Glauber dynamics of the hard-core gas on the body-centred cubic lattice

Every site of the body-centred cubic lattice (each site has 8 neighbours) has a particle (●) or none (○). A configuration's weight has a factor 0 per bond with both ends occupied and 1/4 per particle. At rate 1 each site is redrawn given the rest. Bound the generator's least nonzero decay rate Δ, for all large periodic systems whose sides are multiples of 6 cells.

All bounds and ranges are rounded outwards (lower limits down, upper ones up).

Dobrushin's bound. A one-site difference between two coupled copies heals at rate 1. It spreads to a neighbour no faster than its influence, the total variation by which it changes that neighbour's law. So Δ ≥ 1 − Σ influence. Throughout, outside neighbours are treated as independent, even if shared or adjacent, which only adds cases. A site's law, as one neighbour (the partner) changes, with one row for each value of its odds:
other neighbours | odds ●:○ without the partner | P(●) if the partner is ●, ○ | influence
●●●●●●● | 0:1 | 0, 0 | 0
○○○○○○○ | 1:4 | 0, 1/5 | 1/5
Here 1 − (8·1/5) is −3/5, so it fails.

Pairs. Minus the generator is a sum H of projectors hₓ = 1 − (conditional average over site x), which commute unless adjacent, so H² ≥ H + Σ{h,h′} over bonds. Also {h,h′} ≥ −c(h + h′), with c the two sites' maximal correlation given the rest. The largest distinct values:
their odds without each other | joint weights | c²
1:4, 1:4 | [[0,1], [1,4]] | 1²/(1·5·1·5) = 1/25
So the largest c equals the largest influence, and this gains nothing on Dobrushin.

Clusters. A semidefinite program shares the products in H² among the bonds and the connected sets of k sites, so that each set's Σb{h,h′} + Σah is ≥ 0 for every boundary. Then Δ ≥ 1 − Σa, summed over the sets that contain a site.
k | shapes | boundary cases | Δ ≥ (each a constant) | Δ ≥ (each a depends on the neighbours) | unknowns in the latter | seconds
2 | 1 | 2 | fails (≈ −0.60) | fails (≈ −0.60) | 1 | 0.02
3 | 1 | 7 | fails (≈ −0.44) | fails (≈ −0.44) | 5 | 0.1
4 | 3 | 23 | fails (≈ −0.31) | fails (≈ −0.31) | 14 | 0.2

Upper bound. Δ ≤ ⟨H²⟩/⟨H⟩ for any test function. Take Σεₓuₓ, with u = 1, 0 on ●, ○ and ε alternating in sign. With dₓ = hₓuₓ, the ratio is 1 + 2Σ_bonds Re(ε*ε′)⟨dd′⟩/Σ_sites |ε|²⟨d²⟩. Each average lies between its extremes over all boundary conditions of a surrounding patch:
patch | ⟨d²⟩ | ⟨dd′⟩ | Δ ≤
16 sites (0.2 s) | 0.032 to 0.161 | 0.0022 to 0.0267 | 0.891
20 sites (3 s) | 0.032 to 0.161 | 0.0022 to 0.0267 | 0.891
Per cell, the last is 1 + (−8·0.0022)/(0.161). So Δ ≤ 0.891, and none of these lower bounds is positive.